Temple's bound for H₆⁵⁺ as a piece of the square lattice

Nuclei 1–6, each of charge 1, are fixed in the xy plane at (0,0), (0,1), (1,1), (2,1), (2,2) and (3,1), in units of 2. An electron in ℝ³, at distances r₁, …, r₆ from them, has H = −½Δ − 1/r₁ − … − 1/r₆ in atomic units. We enclose its ground energy E from a trial function's mean ⟨H⟩ and variance σ².

Bounds are rounded outwards (lower ones down, upper ones up), and gaps come from the printed numbers. Each basis's ⟨H⟩ and Eckart's numerator are rounded up, and ρ and Eckart's denominator down.

The point group is Cs, and no two sites are equivalent. The distances, which the sums use unrounded, are
site | to 1 | to 2 | to 3 | to 4 | to 5 | to 6 | others' charge/distance, summed | ⟨H⟩ in its 1s orbital
1 | 0 | 2 | 2.83 | 4.47 | 5.66 | 6.32 | 1.41 | −1.88
2 | 2 | 0 | 2 | 4 | 4.47 | 6 | 1.64 | −2.08
3 | 2.83 | 2 | 0 | 2 | 2.83 | 4 | 1.96 | −2.39
4 | 4.47 | 4 | 2 | 0 | 2 | 2 | 1.97 | −2.39
5 | 5.66 | 4.47 | 2.83 | 2 | 0 | 2.83 | 1.61 | −2.07
6 | 6.32 | 6 | 4 | 2 | 2.83 | 0 | 1.43 | −1.90

The ground state has no node, so the group leaves it unchanged, and all trial functions below are invariant too. If ρ is at most the next level of that symmetry, then ⟨(H−E)(H−ρ)⟩ ≥ 0, so E ≥ ⟨H⟩ − σ²/(ρ − ⟨H⟩) once ⟨H⟩ < ρ. Birman–Schwinger with N Sturmian shells on each of the 6 sites and a bounded tail certifies these floors under the first three such levels:
N | lowest | second | third | time
2 | −3.69 | −3.65 | −3.57 | 20 ms
4 | −2.72 | −2.54 | −2.29 | 30 ms
6 | −2.61 | −2.35 | −2.04 | 0.1 s
8 | −2.59 | −2.32 | −1.99 | 0.5 s
10 | −2.576 | −2.306 | −1.969 | 2.1 s
So take ρ = −2.31.

As a first trial function u, add up
e^(−1.2r₁²);
3e^(−1.2r₂²);
2e^(−0.15r₃²) + 9e^(−1.2r₃²);
2e^(−0.15r₄²) + 10e^(−1.2r₄²);
4e^(−1.2r₅²);
2e^(−1.2r₆²).
With T = −½Δ and V = T − H, normalized u has ⟨T⟩ = 0.565, ⟨V⟩ = 3.051, ‖Tu‖² = 1.209, 2⟨Tu,Vu⟩ = 4.988 and ⟨V²⟩ = 10.565. So ⟨H⟩ is in [−2.487, −2.486] and σ² = ‖Hu‖² − ⟨H⟩² ≈ 1.209 − 4.988 + 10.565 − 6.182, from unrounded integrals, is at most 0.605, which gives E ≥ −2.487 − 0.605/0.176 ≥ −5.93.

Now give each site Gaussians with exponents 0.03×2.5ʲ, j = 0–31 for s, 1–10 for p, 1–6 for d and 2–4 for f, and keep their combinations of that symmetry; the interval integrals take 14 s. Temple uses the Ritz vector, and Lehmann's bound is Temple's maximized over the basis, which grows in j or in angular momentum, whichever gives the smaller σ². The split is the percentage of σ² within 0.1 of a site, from 0.1 to 1, and beyond 1 (uncertified).
basis | size | ⟨H⟩ | σ² ≤ | split | Temple | Lehmann | its gap/(−E)
s, j≤3 | 24 | −2.507 | 0.466 | 35/54/11 | −4.88 | −4.74 | 87%
s, j≤6 | 42 | −2.558 | 0.278 | 78/17/5 | −3.68 | −3.56 | 39%
s, j≤10 | 66 | −2.559 | 0.0744 | 66/18/16 | −2.86 | −2.84 | 11%
s, j≤15 | 96 | −2.559 | 0.0308 | 17/43/40 | −2.69 | −2.68 | 4.7%
sp, j≤15 | 216 | −2.5692 | 0.00955 | 55/24/21 | −2.607 | −2.603 | 1.3%
sp, j≤20 | 246 | −2.5692 | 0.00498 | 13/47/40 | −2.589 | −2.586 | 0.65%
spd, j≤20 | 354 | −2.56999 | 0.000642 | 80/9/11 | −2.5725 | −2.5723 | 0.090%
spd, j≤25 | 384 | −2.569993 | 0.000194 | 34/31/35 | −2.57074 | −2.57057 | 0.022%
spdf, j≤25 | 456 | −2.570002 | 0.000103 | 60/21/19 | −2.57040 | −2.57032 | 0.012%
spdf, j≤31 | 492 | −2.570002 | 5.40×10⁻⁵ | 24/39/37 | −2.57021 | −2.57013 | 0.0050%
In the last row Temple's bound is 5.40×10⁻⁵/0.260 ≈ 0.00021 under ⟨H⟩, and beats the Sturmian floor −2.576.

Raising the top exponent from 7.3 to 286 divides σ² by 3.7 and lifts Temple's bound by 0.82, while the unrounded ⟨H⟩ moves by 0.001. A missing cusp costs variance in proportion to (charge × ψ)² at the site. The best ψ has |ψ| = 0.057 at {1}, |ψ| = 0.14 at {2}, |ψ| = 0.43 at {3}, |ψ| = 0.46 at {4}, |ψ| = 0.20 at {5} and |ψ| = 0.10 at {6}, which, counting every site, predicts shares of 1%, 4%, 39%, 45%, 9% and 2%; within 0.1 of the sites, the row spd, j≤20 has 1%, 4%, 39%, 45%, 9% and 2%.

Leaving out some of the 492 functions moves the two unrounded bounds as follows:
left out | ⟨H⟩ rises by | Lehmann falls by
j>10 | 6.2×10⁻⁶ | 0.18
exponents up to 0.075 | 6.1×10⁻⁷ | 4.9×10⁻⁶
p | 0.00061 | 0.016
d | 0.00058 | 0.010
f | 8.5×10⁻⁶ | 0.00025
those on {1} | 0.00039 | 0.0011
those on {2} | 0.0018 | 0.0023
those on {3} | 0.017 | 0.039
those on {4} | 0.020 | 0.036
those on {5} | 0.0044 | 0.012
those on {6} | 0.0011 | 0.0044

The second level's floor from N = 2, −3.65, is under E itself and can't serve as ρ. With ρ = −2.54 from N = 4, Temple's last gap would be 0.0018 in place of 0.00021. Lehmann's method with two levels under ρ = −1.97 gives E ≥ −2.57006. Its floor for the second level of this symmetry, with the second Ritz value, puts that level in [−2.296819, −2.296739], which is [0.27318, 0.27333] above E. By Eckart's inequality, at most (⟨H⟩ − E)/(ρ − E) ≤ 5.8×10⁻⁵/0.260 ≤ 0.00023 of the last Ritz vector's squared norm lies outside the true state. Altogether −2.57006 ≤ E ≤ −2.570002.